The order of the low levels of LiHeH⁴⁺ (triangle with sides R and 3R/2 at 60°, R = 1.25 bohr)

Two electrons move in the continuum around fixed nuclei: He is a distance R from H and Li is 3R/2 from it, at an angle of 60°, where R = 1.25. In atomic units Ĥ = h₁ + h₂ + 1/r₁₂, with h = −∇²/2 − 2/r_He − 1/r_H − 3/r_Li. Energies omit the nuclear repulsion, 2/1.25 + 6/1.654 + 3/1.875 ≈ 6.828. The point group is Cs, with He at (0.89, 0, 0), H at (0.38, −1.14, 0) and Li at (−0.72, 0.38, 0). Levels are numbered 1¹A′, 2¹A′, … in each sector. How much of their order can be proved?

Bounds are rounded outwards (lower ones down, upper ones up). Gaps come from the printed numbers.

The states of h below −0.85 are counted by the eigenvalues above 1 of its Birman–Schwinger kernel. Expanding that in 1950 Sturmians, with a bound on the rest, shows that eigenvalue number 30 is at most 0.981, so there are only 29: 19×a′ + 10×a″. Gaussian orbitals |i⟩ approximate those, and 4×a′ + 2×a″ more allow for correlation. Bounds on their residuals prove h ≥ Σ eᵢ|i⟩⟨i| − 0.85(1 − P), where P projects on all 35. These are the main ones used below, with their radius about the centre of charge, their mean inverse distance from each kind of centre (which shows where they sit) and their e:

orbital | √⟨r²⟩ | ⟨1/r_He⟩ | ⟨1/r_H⟩ | ⟨1/r_Li⟩ | e
1a′ | 0.952 | 0.65 | 0.56 | 2.92 | −6.292
2a′ | 1.10 | 1.98 | 0.90 | 0.78 | −4.600
3a′ | 1.43 | 0.85 | 1.12 | 0.69 | −3.075
1a″ | 1.50 | 0.68 | 0.59 | 0.79 | −2.767
4a′ | 1.6 | 0.90 | 0.62 | 0.87 | −2.393
5a′ | 2.1 | 0.53 | 0.48 | 0.77 | −2.326

Without repulsion a configuration has its bare energy, the sum of its e. A state with an electron outside P is only known to lie above −6.292 − 0.85 = −7.142, a ceiling on every bound from these orbitals. Bazley's projection restores part of the repulsion: by Cauchy–Schwarz, 1/r₁₂ is at least the operator that is (Q r₁₂ Q)⁻¹ on a set Q of configurations and 0 elsewhere, so that replacement lowers every level. Here Q holds all 1225 products, and the true Ĥ in the same space gives upper bounds (27 s). Each gap is relative to the level's distance below the one-electron ion at −6.284.

level | leading configuration (uncertified) | its bare energy | lower | upper | gap
1¹A′ | (1a′)² 88% | −6.292 − 6.292 = −12.584 | −11.103 | −10.964 | 3.0%
1³A′ | 1a′ 2a′ over 99% | −6.292 − 4.600 = −10.892 | −10.269 | −10.244 | 0.63%
2¹A′ | 1a′ 2a′ 87% | −6.292 − 4.600 = −10.892 | −10.111 | −10.022 | 2.4%
2³A′ | 1a′ 3a′ 97% | −6.292 − 3.075 = −9.367 | −8.761 | −8.738 | 0.94%
3¹A′ | 1a′ 3a′ 95% | −6.292 − 3.075 = −9.367 | −8.729 | −8.697 | 1.3%
1³A″ | 1a′ 1a″ 96% | −6.292 − 2.767 = −9.059 | −8.400 | −8.377 | 1.1%
1¹A″ | 1a′ 1a″ 91% | −6.292 − 2.767 = −9.059 | −8.350 | −8.315 | 1.7%
4¹A′ | (2a′)² 82% | −4.600 − 4.600 = −9.200 | −8.160 | −8.042 | 6.7%
3³A′ | 1a′ 4a′ 62% | −6.292 − 2.393 = −8.685 | −8.057 | −8.020 | 2.1%
4³A′ | 1a′ 5a′ 61% | −6.292 − 2.326 = −8.618 | −8.043 | −8.017 | 1.5%

The same calculation puts every other level at −8.003 or above, so exactly 5·1 + 5·3 = 20 states lie lower, counting each level's spin and spatial degeneracy. The proved order is 1¹A′ < 1³A′ < 2¹A′ < 2³A′ < 3¹A′ < 1³A″ < 1¹A″ < {4¹A′, 3³A′, 4³A′}, with overlapping enclosures in braces. Repulsion puts 1¹A″ below 4¹A′, although 1a′ 1a″ starts 0.141 above (2a′)².

Separate Temple–Lehmann bounds with correlated Gaussians narrow 1¹A′ to [−10.975144, −10.975029], 1³A′ to [−10.2456269, −10.2455496], 2¹A′ to [−10.03166, −10.03122] and 1³A″ to [−8.380657, −8.379828].

Where one configuration makes up at least half of both a triplet and a singlet of the same symmetry, the best of these enclosures test Hund's rule. The means are those of the pure configuration in each spin:

configuration | levels | ⟨r₁₂⟩ | ⟨1/r₁₂⟩ | singlet − triplet | lower level
1a′ 2a′ | 1³A′, 2¹A′ | 1.71, 1.58 | 0.647, 0.820 | [0.2138896, 0.2144069] | triplet
1a′ 3a′ | 2³A′, 3¹A′ | 1.77, 1.70 | 0.651, 0.729 | [0.009, 0.064] | triplet
1a′ 1a″ | 1³A″, 1¹A″ | 1.64, 1.54 | 0.720, 0.836 | [0.029828, 0.065657] | triplet